Covering a molecule with small reduced density matrices: 8 electrons in 6 orbitals of [H₃C···H···CN]⁻ with H1 1.12 Å from C2 and 1.76 Å from C6

The reacting complex [H₃C···H···CN]⁻, with H1 1.12 Å from C2 and 1.76 Å from C6, in a straight line. Bond lengths in Å: C6–N 1.14. We keep 8 electrons in 6 localized RHF/cc-pVDZ orbitals, and freeze the other 16. Filled in the mean field: 1 = sp(N), 2 = σ(H1–C2), 3 = sp(C6), 4 = π(C6–N). Empty: 5 = π*(C6–N), 6 = σ*(H1–C2).

H = Σ h_pq E_pq + ½ Σ (pq|rs)(E_pq E_rs − δ_qr E_ps), where E_pq = a_p†a_q + b_p†b_q, and a and b annihilate up and down electrons. Our bounds are for this finite model, defined by these rounded integrals, with h_pq = h_qp, (pq|rs) = (qp|rs) = (rs|pq) and all others zero. Repulsion integrals under 2 were replaced by their mean field. All energies are in millihartree.
h11 = −2829, h22 = −2348, h33 = −2705, h44 = −2757, h55 = −2457, h66 = −1600, h12 = −6, h13 = 39, h16 = 19, h23 = −107, h26 = −234, h36 = 134, h45 = 78
(11|11) = 745, (11|22) = 142, (11|33) = 261, (11|44) = 487, (11|55) = 475, (11|66) = 161, (22|22) = 689, (22|33) = 298, (22|44) = 183, (22|55) = 206, (22|66) = 626, (33|33) = 613, (33|44) = 381, (33|55) = 461, (33|66) = 362, (44|44) = 527, (44|55) = 517, (44|66) = 214, (55|55) = 554, (55|66) = 249, (66|66) = 639
(14|14) = 40, (15|15) = 48, (23|23) = 8, (26|26) = 146, (34|34) = 25, (35|35) = 59, (36|36) = 40, (45|45) = 142, (46|46) = 2, (56|56) = 5
(11|13) = −3, (11|16) = −15, (11|26) = 18, (11|36) = −29, (11|45) = −162, (22|12) = −2, (22|13) = 2, (22|16) = 8, (22|23) = −10, (22|26) = 6, (22|36) = 64, (22|45) = 36, (33|12) = 2, (33|13) = −2, (33|23) = 19, (33|26) = 66, (33|36) = −78, (33|45) = 111, (44|13) = −6, (44|16) = −8, (44|23) = 4, (44|26) = 29, (44|36) = −52, (44|45) = −52, (55|13) = −6, (55|16) = −8, (55|23) = 6, (55|26) = 38, (55|36) = −68, (55|45) = −9, (66|13) = 2, (66|16) = 7, (66|23) = 5, (66|26) = 52, (66|36) = 51, (66|45) = 50
(12|26) = 2, (14|15) = −41, (14|34) = −2, (14|35) = 3, (15|34) = −4, (15|35) = −13, (15|46) = 2, (15|56) = 2, (16|36) = 2, (16|45) = 5, (23|26) = 28, (23|45) = 3, (26|45) = 11, (34|35) = 36, (34|46) = −6, (34|56) = −10, (35|46) = −9, (35|56) = −15, (36|45) = −22, (46|56) = 3

We want to raise a lower bound on the energy E of the lowest singlet by treating small clusters of orbitals exactly. Which clusters should they be, and how much does it matter that they agree where they overlap? The variational 2-RDM (two-electron reduced density matrix) lower bound, or bootstrap, is a semidefinite program. Its unknowns are the one- and two-body moments (expectation values), and it minimizes ⟨H⟩ under conditions that the true state meets. The moments that it finds, the minimizer, need not be those of any state. They can be taken real, and averaged over spin rotations and the changes of orbitals' signs that leave H unchanged. We start with the sum rules ⟨N⟩ = 8, ⟨E_pq N⟩ = 8⟨E_pq⟩ and ⟨S²⟩ = 0, and with ⟨O†O⟩ ≥ 0 for every O that removes two electrons (the P condition), adds two (Q) or moves one (G). At each step we try several further conditions, and keep the cheapest that gains at least three quarters as much as the best.

For orbital 1, say, α1 = a1†a1, β1 = b1†b1, α1′ = 1 − α1, n1 = E11, m1 = 2 − n1, S1 is its spin, and z1, s1 and d1 project on zero, single and double occupation. A configuration lists the number of electrons in each orbital. The upper bound comes from a trial state, here the lowest singlet eigenvector, at −11881.332. Its main configurations, with their weights rounded down, are 222200 96.7%, 222020 2.1%, 202202 0.60%, 220220 0.21%, 022220 0.08%, 221111 0.07%. Numbers are computed in floating point unless they are called proved. Proved bounds are rounded outwards. Unproved energies and gains can be off by 1 in their last digit, as we round them so that they add up. Working uses the printed numbers, an expectation value given without working uses the unrounded moments, and a 0 may be a small number rounded.

Step 1. P, Q and G give −11882.438, which leaves a gap of 1.106. We show a few of the moments, rounded, in units of 10⁻⁵. We mostly pick ones that differ a lot from the trial state's, or that a test below depends on.
moment | meaning | trial state | minimizer
d6 | σ*(H1–C2) doubly occupied | 660 | 725
m2n5 | holes in σ(H1–C2) times electrons in π*(C6–N) | 81 | 1063
m2n6 | holes in σ(H1–C2) times electrons in σ*(H1–C2) | 2525 | 2674
m3n6 | holes in sp(C6) times electrons in σ*(H1–C2) | 216 | 1108
n5n6 | electrons in π*(C6–N) times electrons in σ*(H1–C2) | 158 | 1313
S4·S6 | spin correlation of π(C6–N) and σ*(H1–C2) | 19 | 52
E63² | a pair from sp(C6) to σ*(H1–C2) | −3535 | −5458
Against the trial state, the minimizer changes the terms of H that move no electrons by +1.63. Among the others, it saves most on moving a pair from sp(C6) to σ*(H1–C2) (−0.77), then an electron from sp(C6) to σ*(H1–C2) (−0.56), then two electrons from sp(C6) and π(C6–N) to π*(C6–N) and σ*(H1–C2) (−0.51).
With K = n5 + n6 electrons excited, ⟨K(K − 1)⟩/⟨K⟩ would be 1 for double excitations alone. It is 1.02 in the trial state and 1.35 in the minimizer, whose excitations come in larger bunches.

Erdahl's T1 condition is ⟨O†O + OO†⟩ ≥ 0 for any sum O of products of three annihilators. The three-body terms cancel. T2 is like T1, but for products of a creator followed by two annihilators. The negative eigenvalues of the whole T1 matrix, over spin orbitals, add up to −1345 in those units, with most weight on products of the orbitals 366 (21%), 236 (12%), 355 (10%) and 226 (9%). Those of T2 add up to −13487, led by 2†36 (8%), 3†24 (7%), 4†36 (7%) and 6†26 (4%).

To find the numbered tests, we scan thousands of simple inequalities at the minimizer, and pick a few that it breaks, favouring short ones with a large estimated gain.

(1) This tests the amplitude for moving an electron from sp(C6) to σ*(H1–C2) with the T1 operators u = a2b3a6, v = a2a6b6 and w = b2a3a6, writing (u,v) for ⟨u†v + vu†⟩.
(u,u) = ⟨α2β3α6 + α2′β3′α6′⟩ = ⟨½ n6 + ¼ m2m3 − ¼ m2n6 − ¼ m3n6 − ⅓ S2·S3 + ⅓ S2·S6 − ⅓ S3·S6⟩ = ½(1513) + ¼(797) − ¼(2674) − ¼(1108) − ⅓(16) + ⅓(−11) − ⅓(−25) ≈ 9.6
(v,v) = ⟨α2α6β6 + α2′α6′β6′⟩ = ⟨½ m2 + d6 − ½ m2n6⟩ = ½(1347) + 725 − ½(2674) = 61.5
(w,w) = ⟨β2α3α6 + β2′α3′α6′⟩ = ⟨½ n6 + ¼ m2m3 − ¼ m2n6 − ¼ m3n6 − ⅓ S2·S3 − ⅓ S2·S6 + ⅓ S3·S6⟩ = ½(1513) + ¼(797) − ¼(2674) − ¼(1108) − ⅓(16) − ⅓(−11) + ⅓(−25) = 0.25
(u,v) = ⟨b6†b3α2′ − b6†b3α6⟩ = ⟨−½ E63n6 + ⅓ E63m2 − ⅙ E62E23⟩ = −½(−111) + ⅓(94) − ⅙(6) ≈ 86
(u,w) = ⟨−a2†b3†b2a3⟩ = ⟨⅔ S2·S3⟩ = ⅔(16) ≈ 10.7
(v,w) = ⟨a2†b6†b2a3⟩ = ⟨−⅙ E63m2 + ⅓ E62E23⟩ = −⅙(94) + ⅓(6) ≈ −13.7
For O = 3u − 2v − w, (O,O) = 9(9.6) + 4(61.5) + 0.25 − 12(86) − 6(10.7) + 4(−13.7) ≈ −818, which is impossible. The trial state gives 387.

(2) The spin of π(C6–N) can couple to σ*(H1–C2) only while that holds one electron, and S4·S6 is −¾ in a singlet and ¼ in a triplet. So S4·S6 ≤ ¼ s6.
⟨¼ s6 − S4·S6⟩ = ¼(63) − 52 ≈ −36, which is impossible. The trial state gives 5.2.

We can ask that a few orbitals have a positive reduced density matrix, with only the electron numbers and spins that the other orbitals can complete. Its higher moments are new unknowns, shared with any other condition on those orbitals.
A condition's cost is its number of Lagrange multipliers: one for an equation or inequality, and r(r + 1)/2 for each spin block with r rows, which makes 2034 for P, Q and G. Its least eigenvalue is that of its matrix at the current minimizer, in the moments' units, with a row for each distinct product of operators. Its gain is the rise in the bound when we add it and solve again. A density matrix has a row for each allowed state. Higher moments are chosen to make the least eigenvalue as large as possible, even where kept conditions share them.
We rank the small sets of orbitals by an estimate of their gain, and try the leading ones and a few others.
condition | cost | least eigenvalue | gain
density matrix of {4,6} | 15 | −18 | 0.019
density matrix of {2,3,4} | 91 | −19 | 0.326
density matrix of {2,3,6} | 91 | −25 | 0.617
density matrix of {3,4,6} | 91 | −18 | 0.302
density matrix of {3,5,6} | 91 | −26 | 0.374
We keep the density matrix of {2,3,6}, and the gap falls to 0.489.

T2′ extends T2 by letting each of its two squares add its own single annihilators, on any of the same orbitals, to O. Braces limit O to some orbitals. Doublet or quartet limits O to that spin.
How much of that density matrix was needed? Each of these follows from it, and is tried in its place.
condition | cost | least eigenvalue | gain | part of its gain
T1 on {2,3,6} | 37 | −141 | 0.419 | 68%
quartet T2 on {2,3,6} | 45 | −104 | 0.175 | 28%
density matrices of {2,3}, {2,6} and {3,6} | 45 | −7.8 | 0.024 | 4%
T2′ on {2,3,6} | 606 | −350 | 0.469 | 76%
T1 on {2,3,6} plus T2′ on {2,3,6} | 643 | – | 0.547 | 89%

Step 2. The unit is now 10⁻⁴.
moment | meaning | trial state | minimizer
m3n6 | holes in sp(C6) times electrons in σ*(H1–C2) | 22 | 42
m4n6 | holes in π(C6–N) times electrons in σ*(H1–C2) | 15 | 29
n5n6 | electrons in π*(C6–N) times electrons in σ*(H1–C2) | 16 | 48
E63² | a pair from sp(C6) to σ*(H1–C2) | −354 | −452
E53E64 | electrons from sp(C6) to π*(C6–N) and from π(C6–N) to σ*(H1–C2) | 60 | 140

An independent density matrix keeps its higher moments to itself, which matters only if it has two or more orbitals in common with another.
condition | cost | least eigenvalue | gain if independent | gain
density matrix of {1,2,3} | 91 | −0.30 | 0.052 | 0.054
density matrix of {1,3,6} | 91 | −0.35 | 0.058 | 0.066
density matrix of {2,3,4} | 91 | −0.25 | 0.024 | 0.026
density matrix of {2,4,6} | 91 | −0.01 | 0.000 | 0.000
density matrix of {3,4,5} | 91 | −0.24 | – | 0.063
density matrix of {3,5,6} | 91 | −0.36 | 0.052 | 0.228
We keep the density matrix of {3,5,6}, and the gap falls to 0.261.

Step 3. The unit is now 10⁻⁵.
moment | meaning | trial state | minimizer
z2 | σ(H1–C2) empty | 625 | 632
n5n6 | electrons in π*(C6–N) times electrons in σ*(H1–C2) | 158 | 297
S2·S4 | spin correlation of σ(H1–C2) and π(C6–N) | −1 | 15
S2·S5 | spin correlation of σ(H1–C2) and π*(C6–N) | 1 | −20
E53E64 | electrons from sp(C6) to π*(C6–N) and from π(C6–N) to σ*(H1–C2) | 599 | 1043

The negative eigenvalues of T1 add up to −416, led by 355 (17%), 455 (16%), 256 (11%) and 356 (11%). Those of T2 add up to −3036, led by 5†26 (8%), 6†56 (7%), 4†35 (5%) and 4†45 (5%).

(3) W = S2·S6 − 3 S2·S4 vanishes unless σ(H1–C2) has an unpaired electron. If only orbital 6 has one too, W ≥ −¾, and if only 4 has, W ≥ −¾. If both have, W is −½ in the quartet and ½ ± ½√13 in the doublets. So, rounding down, W ≥ −(11/8) s2.
⟨(11/8) s2 + S2·S6 − 3 S2·S4⟩ = (11/8)(32) + (−17) − 3(15) = −18, which is impossible. The trial state gives 24.1.

condition | cost | least eigenvalue | gain if independent | gain
density matrix of {1,3,6} | 91 | −1.2 | 0.014 | 0.014
density matrix of {2,3,5} | 91 | −0.72 | 0.005 | 0.012
density matrix of {2,4,6} | 91 | −1.4 | 0.006 | 0.006
density matrix of {3,4,5} | 91 | −0.98 | 0.024 | 0.065
The last addition has raised the gain of the density matrix of {2,4,6} from 0.000 to 0.006. We keep the density matrix of {3,4,5}, and the gap falls to 0.196.

Step 4.
moment | meaning | trial state | minimizer
m2m4 | holes in σ(H1–C2) times holes in π(C6–N) | 67 | 135
m2n5 | holes in σ(H1–C2) times electrons in π*(C6–N) | 81 | 173
n5n6 | electrons in π*(C6–N) times electrons in σ*(H1–C2) | 158 | 283
E62² | a pair from σ(H1–C2) to σ*(H1–C2) | −15741 | −15818
E53E64 | electrons from sp(C6) to π*(C6–N) and from π(C6–N) to σ*(H1–C2) | 599 | 1083
Against the trial state, the minimizer changes the terms of H that move no electrons by +0.461. Among the others, it saves most on moving two electrons from sp(C6) and π(C6–N) to π*(C6–N) and σ*(H1–C2) (−0.135), then a pair from σ(H1–C2) to σ*(H1–C2) (−0.112), then a pair from π(C6–N) to π*(C6–N) (−0.082).

condition | cost | least eigenvalue | gain if independent | gain
density matrix of {1,2,3} | 91 | −1.4 | 0.011 | 0.012
density matrix of {1,3,4} | 91 | −0.59 | 0.007 | 0.008
density matrix of {1,3,6} | 91 | −1.2 | 0.017 | 0.018
density matrix of {1,4,6} | 91 | −0.03 | – | 0.000
density matrix of {2,3,5} | 91 | −0.66 | 0.000 | 0.008
We keep the density matrix of {1,3,6}, and the gap falls to 0.178.

In one more step we solve with 6 conditions, but the one that we would keep narrows the gap by only 1%. We stop without it.

These four additions cost 364. Leaving out each addition in turn would lose 0.460, 0.141, 0.069 and 0.018. For comparison, P, Q and G would leave 0.162 with the density matrices of all triples at a cost of 1820, or 0.426 with all of T1 at a cost of 2695, or 0.003 with all of T2′ at a cost of 30201.

For the conditions that we kept, the Lagrange multipliers write H as a constant plus terms with nonnegative expectation values (a sum-of-squares certificate, too long to print). Rounding them and the trial state, checking in exact arithmetic and rounding the result outwards proves −11881.511 ≤ E ≤ −11881.331.
Evaluating the certificate in the trial state shows where the remaining gap is, rounded so as to add up: 0.002 in P, 0.026 in Q, 0.100 in G, 0.018 in the density matrix of {2,3,6}, 0.014 in the density matrix of {3,5,6}, 0.014 in the density matrix of {3,4,5} and 0.004 in the density matrix of {1,3,6}.